A quadrilateral in the magnetic field B = 1

The vertices are (0, 0), (5, 0), (7, 1) and (1, 5). Bound the lowest eigenvalue λ₁ of the continuum (−i∇ − A)², with curl A = B and hard walls.

Bounds, including that on |A|, are rounded outwards (lower ones down, upper ones up). Percentages come from the printed bounds.

The flux is 1×19.5/2π = 3.10 quanta. Take A = B(−0.1x − 0.6y + 1.4, 0.4x + 0.1y − 1.1).

corner | A/B | squared
(0, 0) | (1.4, −1.1) | 3.17
(5, 0) | (0.9, 0.9) | 1.62
(7, 1) | (0.1, 1.8) | 3.25
(1, 5) | (−1.7, −0.2) | 2.93

So |A| ≤ 1.81B, and by the triangle inequality no √λₙ moves faster than 1.81 per unit of B. If the bound so carried for level n exceeds Ritz value n − 1, Lehmann–Goerisch restores tight lower bounds below n. Each step thus spends at least one level. At B = 0, where Lehmann–Goerisch starts the chain from Liu's bound on a higher level, 1.1917 ≤ λ₁ ≤ 1.1918. Each row carries one bound to the next field, checks it against the Ritz value below it, and encloses λ₁ there.

at the old B | new B | carried bound | Ritz | λ₁
λ₂₅ ≥ 19.93 | 0.01 | (√19.93 − 0.0181)² ≥ 19.76 | λ₂₄ ≤ 19.38 | 1.191 to 1.192
λ₂₄ ≥ 19.16 | 0.02 | (√19.16 − 0.0181)² ≥ 19.00 | λ₂₃ ≤ 18.72 | 1.191 to 1.192
λ₂₂ ≥ 18.29 | 0.05 | (√18.29 − 0.0543)² ≥ 17.82 | λ₂₁ ≤ 17.36 | 1.192 to 1.193
λ₂₁ ≥ 17.22 | 0.1 | (√17.22 − 0.0905)² ≥ 16.47 | λ₂₀ ≤ 16.13 | 1.194 to 1.195
λ₂₀ ≥ 16.00 | 0.14 | (√16.00 − 0.0724)² ≥ 15.42 | λ₁₉ ≤ 15.18 | 1.196 to 1.197
λ₁₇ ≥ 14.65 | 0.2 | (√14.65 − 0.1086)² ≥ 13.83 | λ₁₆ ≤ 13.67 | 1.202 to 1.203
λ₁₆ ≥ 13.61 | 0.26 | (√13.61 − 0.1086)² ≥ 12.82 | λ₁₅ ≤ 12.69 | 1.209 to 1.210
λ₁₅ ≥ 12.60 | 0.31 | (√12.60 − 0.0905)² ≥ 11.96 | λ₁₄ ≤ 11.78 | 1.217 to 1.218
λ₁₄ ≥ 11.71 | 0.33 | (√11.71 − 0.0362)² ≥ 11.46 | λ₁₃ ≤ 11.39 | 1.220 to 1.221
λ₁₃ ≥ 11.30 | 0.4 | (√11.30 − 0.1267)² ≥ 10.46 | λ₁₂ ≤ 10.42 | 1.233 to 1.234
λ₁₂ ≥ 10.37 | 0.46 | (√10.37 − 0.1086)² ≥ 9.682 | λ₁₁ ≤ 9.602 | 1.247 to 1.248
λ₁₁ ≥ 9.561 | 0.52 | (√9.561 − 0.1086)² ≥ 8.901 | λ₁₀ ≤ 8.862 | 1.262 to 1.263
λ₁₀ ≥ 8.815 | 0.55 | (√8.815 − 0.0543)² ≥ 8.495 | λ₉ ≤ 8.421 | 1.270 to 1.271
λ₉ ≥ 8.403 | 0.67 | (√8.403 − 0.2172)² ≥ 7.190 | λ₈ ≤ 7.137 | 1.308 to 1.309
λ₈ ≥ 7.122 | 0.71 | (√7.122 − 0.0724)² ≥ 6.740 | λ₇ ≤ 6.690 | 1.322 to 1.323
λ₇ ≥ 6.682 | 0.8 | (√6.682 − 0.1629)² ≥ 5.866 | λ₆ ≤ 5.780 | 1.357 to 1.358
λ₆ ≥ 5.773 | 0.9 | (√5.773 − 0.181)² ≥ 4.935 | λ₅ ≤ 4.852 | 1.400 to 1.401
λ₅ ≥ 4.850 | 0.98 | (√4.850 − 0.1448)² ≥ 4.233 | λ₄ ≤ 4.209 | 1.437 to 1.438
λ₄ ≥ 4.198 | 1 | (√4.198 − 0.0362)² ≥ 4.050 | λ₃ ≤ 3.177 | 1.44746 to 1.44748

After 19 steps with 606 quintic functions (4.2 s), 1.44746 ≤ λ₁ ≤ 1.44748, a width of 0.0078% of the magnetic shift, which is about 1.44748 − 1.1917 = 0.25578. Also 2.231 ≤ λ₂ ≤ 2.232 and 3.176 ≤ λ₃ ≤ 3.177. The Landau bound λ₁ ≥ B reaches 69% of λ₁, and the diamagnetic bound, which is the field-free 1.1917, reaches 82%. Uncertified, the field-free state has the position covariance C ≈ [0.768, −0.119; −0.119, 0.486], so its shift B² det C/tr C ≈ 0.286 in the best linear gauge is 1.12 times the true one.